O(3) quantum rotors on the ruby lattice

Each site of the infinite ruby lattice (the 3.4.6.4 tiling) has a unit vector n with 3 components, whose squared angular momentum L² has levels l(l + 1). A site has 2 hexagon bonds and 2 triangle bonds.
H = ½ Σ L_i² − 6 Σ_hexagon n_i·n_j − 3 Σ_triangle n_i·n_j.
Bound the ground-state energy per site, e.

Bounds are rounded outwards (lower ones down, upper ones up). Gaps come from the printed bounds.

Write the coupling as −9n·γn, where the matrix γ has 1/3 on hexagon bonds and 1/6 on triangle bonds. Then −1 ≤ γ ≤ 1, and dropping L² gives e ≥ −9. Next give each bond the share |γ_ij| of its ends' kinetic energy. Its ground state is rotation invariant, and there it is |γ_ij| times the pendulum L² − 18 cos θ, with cos θ = n_i·n_j, which is tridiagonal on the zonal harmonics C_l, since cos θ C_l = ((l + 1)C_(l+1) + l C_(l−1))/(2l + 1). Its off-diagonal entries are negative, so putting any positive numbers in place of the C_l bounds it by the least ratio of a row's value to its C_l. Successive ratios C_l/C_(l−1) = 0.695, 0.49, 0.354, 0.263, 0.202, 0.186, 1, 1, … give at least −12.52. The shares add up to ½ per site, so e ≥ −6.260.

Completing a square gives L_i² ≥ div F_i − F_i² for any tangent field F_i. For a matrix B = b(γ), let F_i be the part of (Bn)_i tangent to the sphere, and s = n_i·(Bn)_i. Then L_i² ≥ 2(B_ii − s) + s² − (Bn)_i², and s² − 2s ≥ −1. What is left of H is a quadratic form in unit vectors, which its extreme eigenvalue bounds, so
e ≥ tr b − 1/2 − ½ max(b² + 18γ),
with the trace taken per site and the maximum over −1 ≤ γ ≤ 1. Closed walks, with steps u = 1/3 and v = 1/6, give tr γ² = 2u² + 2v² = 5/18, tr γ³ = 2v³ = 1/108, tr γ⁴ = 6u⁴ + 20u²v² + 6v⁴ = 91/648, tr γ⁵ = 30u²v³ + 10v⁵ = 65/3888 and tr γ⁶ = 22u⁶ + 132u⁴v² + 138u²v⁴ + 22v⁶ ≈ 0.0877, while tr γ = 0.
b = 3.27 − 2.75γ has tr b = 3.27 and b² + 18γ = 10.6929 + 0.015γ + 7.5625γ² ≤ 18.271, so e ≥ −6.366.
b = 4.18 − 2.6γ − 1.3γ² has tr b ≈ 3.81889 and b² + 18γ = 17.4724 − 3.736γ − 4.108γ² + 6.76γ³ + 1.69γ⁴ ≤ 18.079, so e ≥ −5.721.
b = 4.24 − 2.15γ − 1.17γ² − 0.78γ³ has tr b ≈ 3.90778 and b² + 18γ = 17.9776 − 0.232γ − 5.2991γ² − 1.5834γ³ + 4.7229γ⁴ + 1.8252γ⁵ + 0.6084γ⁶ ≤ 18.02, so e ≥ −5.603.
The spherical model's b = √(18 − 18γ) has tr b ≥ 4.0446 by Gauss quadrature, so e ≥ −5.456, which is the spin-wave energy less 1/2.

From above, independent rotors with |ψ|² = exp(κ cos θ) have ⟨cos θ⟩ = m(κ) = coth κ − 1/κ and energy ¼κm − 9m². At κ = 7.9, m = 0.8734 and e ≤ −5.140. If |ψ|² is the distribution of the directions of correlated Gaussian vectors, the bound is only −4.168.

The table collects the lower bounds, by the degree of b. Gaps to −5.140 are relative to the best trial state's zero-point energy, −5.140 + 9 = 3.860.
method | e ≥ | gap | seconds
single bonds | −6.260 | 29% | –
degree 1 | −6.366 | 32% | 0.003
degree 2 | −5.721 | 15% | 0.006
degree 3 | −5.603 | 12% | 0.008
degree 5 | −5.500 | 9.3% | 0.009
degree 8 | −5.468 | 8.5% | 0.04
square root | −5.456 | 8.2% | 0.05
So −5.456 ≤ e ≤ −5.140. Second-order perturbation theory gives −(36 + 9)/6 ≈ −7.500, below the proved floor. Spin waves give −9 + 4.045 ≈ −4.96, above a trial state.

With N components, the coupling scaled as N(N − 1), and the better lower bound's gap relative to the size of the upper bound:
N | factor | e ≥ (bonds) | e ≥ (square root) | e ≤ | state | gap
2 | 1/3 | −2.169 | −1.958 | −1.835 | product | 6.7%
5 | 10/3 | −20.31 | −17.24 | −16.28 | product | 5.9%
9 | 12 | −71.88 | −59.96 | −56.77 | product | 5.6%
16 | 40 | −237.58 | −196.28 | −187.74 | Gaussian | 4.5%
32 | 496/3 | −976.20 | −802.03 | −784.64 | Gaussian | 2.2%